Three quarks of masses 3/2, 8 and 8 with a Coulomb strength of 0.1

In the 3D continuum (ħ = 1), with no exchange symmetry imposed, H = p₁²/3 + p₂²/16 + p₃²/16 + Σ (rᵢⱼ − 1/(10rᵢⱼ)). Bound the lowest energy E at zero total momentum.

Final and intermediate bounds are rounded outwards (lower ones down, upper ones up), with their coefficients rounded in the safe direction. Gaps come from the printed numbers.

1. Sharing the kinetic energy. Each of these momenta is conjugate to its pair's separation, and is squared using p₁ + p₂ + p₃ = 0:
k₁₂ = 3p₁/4 − p₂/4, k₁₂² = 3p₁²/4 + p₂²/4 − 3p₃²/16
k₁₃ = 3p₁/4 − p₃/4, k₁₃² = 3p₁²/4 − 3p₂²/16 + p₃²/4
k₂₃ = p₂/2 − p₃/2, k₂₃² = −p₁²/4 + p₂²/2 + p₃²/2
The kinetic energy is at least 5k₁₂²/21 + 5k₁₃²/21 + 2k₂₃²/21, term by term:
p₁²: (3/4)(5/21) + (3/4)(5/21) − (1/4)(2/21) = 1/3
p₂²: (1/4)(5/21) − (3/16)(5/21) + (1/2)(2/21) = 1/16
p₃²: −(3/16)(5/21) + (1/4)(5/21) + (1/2)(2/21) = 1/16

2. The pairs. H is at least the sum of three pair Hamiltonians, each its ak² plus its potential. If φu > 0 and Q = r(h − ε)(φu)/φ ≥ 0, then h ≥ ε, by Barta's inequality. The polynomial u is the series solution of Q = 0, cut off and rounded down.
As 5/21 ≥ 1/4.2, pairs 12 and 13 are each at least h/4.2, with h = −∇² − 0.42/r + 4.2r.
ε = 5.33, φ = exp(−3.1r): Q = −ru″ − (2 − 6.2r)u′ + (5.78 − 14.94r + 4.2r²)u.
Then u = 1 + 2.89r + 3.28r² + 1.72r³ gives Q ≥ 0.0022r + 0.0138r² + 5.068r³ − 11.93r⁴ + 7.224r⁵ ≥ 0, as 11.93² ≤ 4·5.068·7.224.
As 2/21 ≥ 1/10.5, pair 23 is at least h/10.5, with h = −∇² − 1.05/r + 10.5r.
ε = 8.95, φ = exp(−4.4r): Q = −ru″ − (2 − 8.8r)u′ + (7.75 − 28.31r + 10.5r²)u.
Then u = 1 + 3.875r + 5.970r² + 4.344r³ gives Q ≥ 0.00125r + 0.01025r² + 20.024r³ − 60.294r⁴ + 45.612r⁵ ≥ 0, as 60.294² ≤ 4·20.024·45.612.
So E ≥ 5.33/4.2 + 5.33/4.2 + 8.95/10.5 = 356/105 ≥ 3.390.

3. A Gaussian. Take ψ = exp(−(r₁₂² + r₁₃² + 3r₂₃²)/2), and read its coefficients as conductances, with Laplacian
L = [2, −1, −1; −1, 4, −3; −1, −3, 4].
With node 3 grounded, its inverse is [4, 1; 1, 2]/7.
The resistances Rᵢⱼ are 4 (12), 4 (13) and 2 (23), over 7. Each component of rᵢⱼ has the variance Rᵢⱼ/2, so ⟨r⟩ = 2√(R/π) and ⟨1/r⟩ = 2/√(πR), while ⟨pᵢ²⟩ = 3Lᵢᵢ/2. The kinetic energy is (3/4)(2/(3/2) + 4/8 + 4/8) = 7/4, Σ⟨1/r⟩ = 2√(7/π)·(1/√4 + 1/√4 + 1/√2) ≥ 5.0964, and Σ⟨r⟩ = 2(√4 + √4 + √2)/√(7π) ≤ 2.3091.

4. The upper bound. Stretching that state by t gives ⟨H⟩ ≤ 7/(4t²) + 2.3091t − 0.50964/t. At t = 1.1, E ≤ 3.523.

Result: 3.390 ≤ E ≤ 3.523. The gap is 9.2% of the trial state's kinetic energy, (7/4)/1.1² ≈ 1.45. Exact pair levels, which guided each ε, would give 3.495, and a basis of Gaussians gives 3.502 (both uncertified).

Second case. With no exchange symmetry imposed, H = p₁²/3 + p₂²/16 + p₃²/16 + Σ (rᵢⱼ − 1/(4rᵢⱼ)).

1. Sharing the kinetic energy. As in the last case.

2. The pairs.
As 5/21 ≥ 1/4.2, pairs 12 and 13 are each at least h/4.2, with h = −∇² − 1.05/r + 4.2r.
ε = 4.43, φ = exp(−3.3r): Q = −ru″ − (2 − 6.6r)u′ + (5.55 − 15.32r + 4.2r²)u.
Then u = 1 + 2.775r + 3.066r² + 1.597r³ gives Q ≥ 0.00025r + 0.0105r² + 5.1678r³ − 11.589r⁴ + 6.7074r⁵ ≥ 0, as 11.589² ≤ 4·5.1678·6.7074.
As 2/21 ≥ 1/10.5, pair 23 is at least h/10.5, with h = −∇² − 2.625/r + 10.5r.
ε = 5.49, φ = exp(−4.8r): Q = −ru″ − (2 − 9.6r)u′ + (6.975 − 28.53r + 10.5r²)u.
Then u = 1 + 3.48r + 4.85r² + 3.18r³ gives Q ≥ 0.015 + 0.051r + 0.00435r² + 11.93r³ − 39.81r⁴ + 33.39r⁵ ≥ 0, as 39.81² ≤ 4·11.93·33.39.
So E ≥ 4.43/4.2 + 4.43/4.2 + 5.49/10.5 = 1382/525 ≥ 2.632.

3. A Gaussian. As in the last case.

4. The upper bound. Stretching that state by t gives ⟨H⟩ ≤ 7/(4t²) + 2.3091t − 1.2741/t. At t = 1, E ≤ 2.785.

Result: 2.632 ≤ E ≤ 2.785. The gap is 8.7% of the trial state's kinetic energy, (7/4)/1² = 1.75. Exact pair levels would give 2.712, and a basis of Gaussians gives 2.731 (both uncertified).